The saturation field of a Heisenberg magnet on the infinite pyrochlore lattice

Site i has spin sᵢ and spin vector Sᵢ (ħ = 1), for which its name also stands. Letters name the sites of a cell, subscripts give the cell's coordinates, and H is the sum of h over all translations. When −BΣᵢ Sᵢᶻ is added, the fully polarized state is a ground state exactly when B ≥ B*. Enclose B* for
  (a) h = 3a₀₀₀·b₀₀₀ + 3a₀₀₀·c₀₀₀ + 3a₀₀₀·d₀₀₀ + 3b₀₀₀·c₀₀₀ + 3b₀₀₀·d₀₀₀ + 3c₀₀₀·d₀₀₀ + 2a₁₀₀·b₀₀₀ + 2a₀₁₀·c₀₀₀ + 2a₀₀₁·d₀₀₀ + 2b₀₁₀·c₁₀₀ + 2b₀₀₁·d₁₀₀ + 2c₀₀₁·d₀₁₀, with all spins 1
  (b) h = 2a₀₀₀·b₀₀₀ + 2a₀₀₀·c₀₀₀ + 2a₀₀₀·d₀₀₀ + 2b₀₀₀·c₀₀₀ + 2b₀₀₀·d₀₀₀ + 2c₀₀₀·d₀₀₀ + a₁₀₀·b₀₀₀ + a₀₁₀·c₀₀₀ + a₀₀₁·d₀₀₀ + b₀₁₀·c₁₀₀ + b₀₀₁·d₁₀₀ + c₀₀₁·d₀₁₀, with all spins 1/2
  (c) h = a₀₀₀·b₀₀₀ + a₀₀₀·c₀₀₀ + a₀₀₀·d₀₀₀ + b₀₀₀·c₀₀₀ + b₀₀₀·d₀₀₀ + c₀₀₀·d₀₀₀ + 2a₁₀₀·b₀₀₀ + 2a₀₁₀·c₀₀₀ + 2a₀₀₁·d₀₀₀ + 2b₀₁₀·c₁₀₀ + 2b₀₀₁·d₁₀₀ + 2c₀₀₁·d₀₁₀, with all spins 1
  (d) h = 3a₀₀₀·b₀₀₀ + 3a₀₀₀·c₀₀₀ + 3a₀₀₀·d₀₀₀ + 3b₀₀₀·c₀₀₀ + 3b₀₀₀·d₀₀₀ + 3c₀₀₀·d₀₀₀ + a₁₀₀·b₀₀₀ + a₀₁₀·c₀₀₀ + a₀₀₁·d₀₀₀ + b₀₁₀·c₁₀₀ + b₀₀₁·d₁₀₀ + c₀₀₁·d₀₁₀, with all spins 1/2

(a) Put nᵢ = sᵢ − Sᵢᶻ ≥ 0 and let J be the couplings. Counted from the polarized state, the energy is Σ Jnᵢnⱼ + Σ (B − Σⱼ Jsⱼ)nᵢ plus the transverse exchange. With |A|² = A†A, that exchange is the cross part of W/2, where
  W = 3|a₀₀₀⁺ + b₀₀₀⁺ + c₀₀₀⁺ + d₀₀₀⁺|² + 2|d₁₁₀⁺ + c₁₀₁⁺ + b₀₁₁⁺ + a₁₁₁⁺|² + translates.
The rest of W is Σ κᵢSᵢ⁻Sᵢ⁺, and Sᵢ⁻Sᵢ⁺ = nᵢ(2sᵢ + 1 − nᵢ) ≤ 2sᵢnᵢ. Both W and Σ Jnᵢnⱼ are nonnegative and can be dropped. So no number of flips lowers the energy once B ≥ Σⱼ Jsⱼ + κᵢsᵢ at every site:
site | Σⱼ Jsⱼ | κᵢ | field
a | 15 | 3 + 2 = 5 | 20
b | 15 | 3 + 2 = 5 | 20
c | 15 | 3 + 2 = 5 | 20
d | 15 | 3 + 2 = 5 | 20
So B* ≤ 20.

One magnon, made by Σ uᵢSᵢ⁻, lowers the energy if B < Σ Jsᵢsⱼ(uᵢ − uⱼ)²/Σ sᵢuᵢ². With u = (3, −1, −1, −1) in every cell,
  B* ≥ [15·4²]/[3² + 3·1²] = 20. The bounds meet, so B* = 20.

(b) Now
  W = 2|a₀₀₀⁺ + b₀₀₀⁺ + c₀₀₀⁺ + d₀₀₀⁺|² + |d₁₁₀⁺ + c₁₀₁⁺ + b₀₁₁⁺ + a₁₁₁⁺|² + translates.
It is enough that B reach these fields:
site | Σⱼ Jsⱼ | κᵢ | field
a | 9/2 | 2 + 1 = 3 | 6
b | 9/2 | 2 + 1 = 3 | 6
c | 9/2 | 2 + 1 = 3 | 6
d | 9/2 | 2 + 1 = 3 | 6
So B* ≤ 6.

With u = (−1, 1, 0, 0) in every cell,
  B* ≥ [(3/4)·2² + 3·1²]/[1²] = 6. The bounds meet, so B* = 6.

(c) Now
  W = |a₀₀₀⁺ + b₀₀₀⁺ + c₀₀₀⁺ + d₀₀₀⁺|² + 2|d₁₁₀⁺ + c₁₀₁⁺ + b₀₁₁⁺ + a₁₁₁⁺|² + translates.
It is enough that B reach these fields:
site | Σⱼ Jsⱼ | κᵢ | field
a | 9 | 1 + 2 = 3 | 12
b | 9 | 1 + 2 = 3 | 12
c | 9 | 1 + 2 = 3 | 12
d | 9 | 1 + 2 = 3 | 12
So B* ≤ 12.

With u = (−1, 1, 0, 0) in every cell,
  B* ≥ [3·2² + 12·1²]/[2·1²] = 12. The bounds meet, so B* = 12.

(d) Now
  W = 3|a₀₀₀⁺ + b₀₀₀⁺ + c₀₀₀⁺ + d₀₀₀⁺|² + |d₁₁₀⁺ + c₁₀₁⁺ + b₀₁₁⁺ + a₁₁₁⁺|² + translates.
It is enough that B reach these fields:
site | Σⱼ Jsⱼ | κᵢ | field
a | 6 | 3 + 1 = 4 | 8
b | 6 | 3 + 1 = 4 | 8
c | 6 | 3 + 1 = 4 | 8
d | 6 | 3 + 1 = 4 | 8
So B* ≤ 8.

With u = (3, −1, −1, −1) in every cell,
  B* ≥ [3·4²]/[(1/2)·3² + (3/2)·1²] = 8. The bounds meet, so B* = 8.